Is there a gap in a qubit chain with the moves 001 ↔ 011 and 100 ↔ 111?

Each site of an infinite chain has the states |0⟩, |1⟩, and H = Σhᵢ, where hᵢ acts on 3 consecutive sites as P₁ + P₂ + (1/2)P₃, with orthogonal projectors on
P₁: |001⟩ − 2|011⟩
P₂: 3|100⟩ − |111⟩
P₃: |110⟩
Bound Δ, the infimum of the positive spectrum over all finite defects and domain walls between zero-energy states.

All bounds are rounded outwards (lower ones down, upper ones up). The percentage width comes from the printed bounds, as does the percentage after “at least”, which is rounded down.

Up to period 3, the repeating patterns on which no term acts are 0 and 01.

Upper bounds. H maps a finite defect in such patterns only to other shapes and positions of it, and any positive level among these is at least Δ (z is the Bloch phase per step, tried at ±1). A search of hundreds of defects for low levels gave this example:
- …000 1010… reaches more than 1000 shapes. Keeping 3, 10, 40, 200, 1000 of them, always adding the narrowest neighbour (widths up to 2, 4, 6, 8, 10), and minimizing ⟨H²⟩/⟨H⟩, which ignores zero modes, gives Δ ≤ 0.0950, 0.0783, 0.077033, 0.0770205, 0.0770204, the last at z = 1.

On 4 sites, h₁+h₂ splits the strings on which it acts into connected classes:
0001 0011 0100 0111: [[2,−4,0,0], [−4,10,0,−4], [0,0,9,−3], [0,−4,−3,9]]/10, characteristic polynomial x(x − 1)(25x² − 50x + 19), eigenvalues 0, (5 − √6)/5, 1, (5 + √6)/5
0010 0110: [[2,−4], [−4,13]]/10, characteristic polynomial 10x² − 15x + 1, eigenvalues (15 − √185)/20, (15 + √185)/20
1000 1110: [[9,−3], [−3,6]]/10, characteristic polynomial 20x² − 30x + 9, eigenvalues (15 − 3√5)/20, (15 + 3√5)/20
1001 1011 1100 1111: [[11,−4,0,−3], [−4,8,0,0], [0,0,14,−3], [−3,0,−3,2]]/10, characteristic polynomial 1000x⁴ − 3500x³ + 3860x² − 1315x + 36, eigenvalues 0.0299, 0.575, 1.39, 1.51
1101: 1/2

On 5 sites, h₁+h₂+h₃ has these classes:
00001 00011 00100 00111 01001 01011 01100 01111: [[2,−4,0,0,0,0,0,0], [−4,10,0,−4,0,0,0,0], [0,0,11,−3,0,0,−4,0], [0,−4,−3,11,0,0,0,−4], [0,0,0,0,11,−4,0,−3], [0,0,0,0,−4,8,0,0], [0,0,−4,0,0,0,22,−3], [0,0,0,−4,−3,0,−3,10]]/10, eigenvalues 0.000477, 0.354, 0.555, 1, …
00010 00110 01000 01110: [[2,−4,0,0], [−4,15,0,−4], [0,0,9,−3], [0,−4,−3,14]]/10, characteristic polynomial 200x⁴ − 800x³ + 1012x² − 427x + 27, eigenvalues 0.0762, 0.728, 1.25, 1.94
00101 01101: [[2,−4], [−4,13]]/10, characteristic polynomial 10x² − 15x + 1, eigenvalues (15 − √185)/20, (15 + √185)/20
the 10 strings connected to 10000: eigenvalues 0.0989, 0.431, 0.548, 0.791, …
10010 10110 11000 11110: [[11,−4,0,−3], [−4,13,0,0], [0,0,14,−3], [−3,0,−3,7]]/10, characteristic polynomial 2000x⁴ − 9000x³ + 14220x² − 9120x + 1933, eigenvalues 0.425, 0.913, 1.49, 1.67
11010: 1/2

Lower bounds. Let εₘ be the least nonzero level of m consecutive terms with open ends. Terms more than 2 apart commute, so their products are ≥ 0, and ‖h‖ ≤ 1. Squaring the block and adding its translates, as Knabe did, then gives Δ ≥ (mεₘ − 2²)/(m − 2), which no length below makes positive. More flexibly, a semidefinite program makes Σᵢⱼhᵢhⱼ/(m − |i − j|) − γΣhᵢ/m + Y⊗1 − 1⊗Y ≥ 0 on the block, where Y acts on the excited states of m − 1 terms, within each class of strings that they connect. Over all translates Y cancels and only distant products are missing, so H² ≥ γH and Δ ≥ γ.
m | largest matrix | εₘ ≥ | in the class of | unknowns in Y | γ | seconds
3 | 10 | 0.000477 | 00001 | 23 | fails (≈ −0.29) | 0.04
4 | 20 | 0.000779 | 000001 | 115 | 0.0757 | 0.09
5 | 42 | 0.000853 | 0000001 | 515 | 0.076940 | 0.2
6 | 84 | 0.000869 | 00000001 | 2147 | 0.0770125 | 3
7 | 170 | 0.000872 | 000000001 | 8867 | 0.0770192 | 106
8 | 340 | 0.000872 | 0000000001 | – | not run | 0.2

What mattered at m = 5. Each version of that inequality is limited by a worst block state (uncertified), whose products at distance 0, 1, … add up to about the best γ, in units of its energy. With Y = 0 it has 1, 8, 27, 49, 15% of its energy on successive terms, whereas Y forces equal shares.
version | % of its energy in the leading parts of h | products by distance | γ
Y = 0 | P₃: 51, P₁: 30, P₂: 19 | 0.744, −0.878, −0.073, 0.018, 0.003 | none
no products beyond distance 2 | P₂: 37, P₃: 32, P₁: 31 | 0.839, −0.342, −0.514 | none
full | P₃: 61, P₁: 39, the rest: <1 | 0.6935, −0.6533, 0.0331, 0.0034, 0.0003 | 0.076940

So 0.0770192 ≤ Δ ≤ 0.0770204, a width of 0.0016% of the upper bound. The level ε₈ ≤ 0.000873, with ≈0, <1, 1, 2, 9, 26, 48, 14% of its energy on successive terms, lies at least 98% below Δ: the ends put it inside the bulk gap.